The vertical singlet–triplet gap of aminoacetonitrile, by partitioning

Aminoacetonitrile, C₂H₄N₂, has the SMILES NCC#N, whose order numbers its heavy atoms. The conformer taken has these (x, y, z) in Å and their images under x → −x: N1 (0, −0.54, 1.09), C2 (0, 0.55, 0.12), C3 (0, 0.13, −1.30), N4 (0, −0.26, −2.40), H on N1 (0.82, −1.13, 0.95), H on C2 (−0.88, 1.18, 0.29). Ĥ is the Coulomb Hamiltonian of 22 electrons (8 more are frozen) in 13 orbitals: 5a′² 6a′² 7a′² 8a′² 1a″² 9a′² 2a″² 10a′² 11a′² 3a″² 12a′² of Hartree–Fock (RHF) in cc-pVDZ, and the lowest 2 of the 9 virtual combinations closest to the STO-3G space. Its rounded integrals define a finite-basis problem, not the continuum one. Energies are in mEh, with totals counted from E(RHF) = −186.961 Eh. The Fock levels are 5a′ −1231 (26% on N4), 6a′ −1199, 7a′ −976 (35% on C2), 8a′ −719 (38% on C2), 1a″ −706, 9a′ −620 (37% on C2), 2a″ −579 (43% on H), 10a′ −561 (86% on N4), 11a′ −471 (41% on N4), 3a″ −457 (51% on N4), 12a′ −431 (73% on N1), 13a′ 292 (45% on C3) and 4a″ 304 (49% on C3). Percentages are uncertified weights of orbitals on atoms (all H together) and, below, of vectors in excitations i → a of the RHF determinant (only the largest are listed). The active orbitals are then relaxed to minimize the mean energy of the two states below (CASSCF), and keep their names.

Bound G = E(triplet) − E(singlet) between the lowest states of each spin in these orbitals (labels in Cs), from growing sets of perturbatively selected configurations. Bounds are rounded outwards. Widths are taken from the printed bounds; other table entries, intermediate steps and diagnostics use unrounded values.

As an exception, the bounds on G come from the printed bounds on the two energies. The Ritz bound U is rounded up.

Each set starts from the heaviest configuration in its spin's lowest state, as found by an untimed diagonalization. The kept configurations give a Ritz bound U, with residual r. Replacing Ĥ's block among the others by anything smaller gives a lower bound, as a small Schur complement. Two choices are a flat floor q, and a scaled diagonal U + κ(D − U), with D each configuration's mean energy. The best q and κ are found from that whole block, and proved by Cholesky factorizations. For small r, the scaled bound is usually about U − e₂/κ, where e₂ = Σr²/(D − U) is the second-order correction.

The singlet (1226 ¹A′ states) starts from RHF's occupations. Its largest second-order terms are 39.4 (11a′ 3a″ → 13a′ 4a″), 21.8 (3a″² → 4a″²) and 14.1 (11a′² → 13a′²). With a residual norm of 321.73 and q = 268, the flat bound is 135.63 − √(132.37² + 321.73²) ≈ −212.3.
kept | ms | U | ‖r‖ | q | flat bound | e₂ | κ | scaled bound | state that limits κ
1 | 740 | 3.3 | 322 | 268 | −212.3 | 114 | 0.47 | −168.4 | 39% 3a″ → 4a″
7 | 840 | −54.2 | 182 | 268 | −136.8 | 25.8 | 0.51 | −101.6 | 37% 3a″ → 4a″
23 | 1000 | −71.0 | 119 | 301 | −111.7 | 8.48 | 0.55 | −87.2 | 21% 10a′ → 13a′
84 | 1000 | −79.0 | 54.8 | 346 | −87.9 | 1.37 | 0.57 | −81.7 | 3.8% 7a′ 8a′ 11a′ 12a′ → 13a′² 4a″²
229 | 870 | −80.31 | 24.7 | 584 | −81.45 | 0.222 | 0.58 | −80.73 | 6.0% 6a′ 9a′ 12a′² → 13a′² 4a″²
552 | 1700 | −80.531 | 8.86 | 1137 | −80.606 | 0.0224 | 0.61 | −80.572 | 16% 6a′ 9a′ 12a′² → 13a′² 4a″²
With 229 kept, the scaled bound is 0.17 under the uncertified −80.556, and the flat one 0.89. Plain U − e₂ is no bound: with 7 kept it gives −80.0, above that −80.556.

The triplet (1491 ³A′ states) starts from 11a′ → 13a′. Left outside is a state that is 90% 3a″ → 4a″, too low for a useful κ. With a residual norm of 239.61 and q = 191, the flat bound is 238.38 − √(47.38² + 239.61²) ≈ −5.9.
kept | ms | U | ‖r‖ | q | flat bound | e₂ | κ | scaled bound | state that limits κ
1 | 690 | 285.8 | 240 | 191 | −5.9 | – | – | – | 90% 3a″ → 4a″
6 | 1700 | 194.4 | 150 | 480 | 94.9 | 20.9 | 0.47 | 131.8 | 36% 11a′ 3a″ → 13a′ 4a″
28 | 1600 | 173.4 | 97.0 | 531 | 114.3 | 5.98 | 0.51 | 138.6 | 16% 10a′ 3a″ → 13a′ 4a″
95 | 1500 | 168.2 | 56.8 | 601 | 157.8 | 1.68 | 0.52 | 164.6 | 12% 8a′ 11a′ 12a′ → 13a′ 4a″²
270 | 1600 | 166.53 | 24.9 | 630 | 164.69 | 0.274 | 0.57 | 166.00 | 6.3% 6a′ 9a′ 12a′² → 13a′² 4a″²
671 | 3500 | 166.232 | 5.74 | 945 | 166.181 | 0.0120 | 0.59 | 166.208 | 7.5% 8a′ 9a′ 11a′ 12a′ → 13a′² 4a″²
With 270 kept, the scaled bound is 0.22 under the uncertified 166.217, and the flat one 1.5. Plain U − e₂ is no bound: with 6 kept it gives 173.5, above that 166.217. Ignoring the signs outside the kept 270, as Gershgorin's discs do, would cut κ from 0.57 to −0.43.

Factorizations show that no other symmetry of either spin in this space falls below its bound. Row by row, with the better lower bound, G lies in [−9.2, 454.2], [186.0, 296.0], [209.6, 260.6], [243.6, 249.9], [246.31, 247.26] and [246.739, 246.804]. The last is [6.7141, 6.7159] eV, with a width of 0.026% of the uncertified |G| = 246.8 mEh. In this space the singlet is lower, as row 2 is the first to show.

Varying N1–C2 (moving its two sides rigidly), with new orbitals and about 45% kept:
N1–C2 | singlet | energy | triplet | energy | G
1.30 Å | ¹A′, 93% RHF's occupations | [−60.804, −60.773] | ³A′, 42% 3a″ → 4a″ | [187.195, 187.214] | [247.968, 248.018]
1.46 Å | ¹A′, 93% RHF's occupations | [−80.572, −80.531] | ³A′, 41% 11a′ → 13a′ | [166.208, 166.232] | [246.739, 246.804]
1.60 Å | ¹A′, 93% RHF's occupations | [−67.755, −67.723] | ³A′, 42% 11a′ → 13a′ | [177.171, 177.195] | [244.894, 244.950]
1.80 Å | ¹A′, 93% RHF's occupations | [−8.200, −8.166] | ³A′, 81% 12a′ → 13a′ | [172.685, 172.729] | [180.851, 180.929]

So G falls at each step from 1.30 Å to 1.80 Å.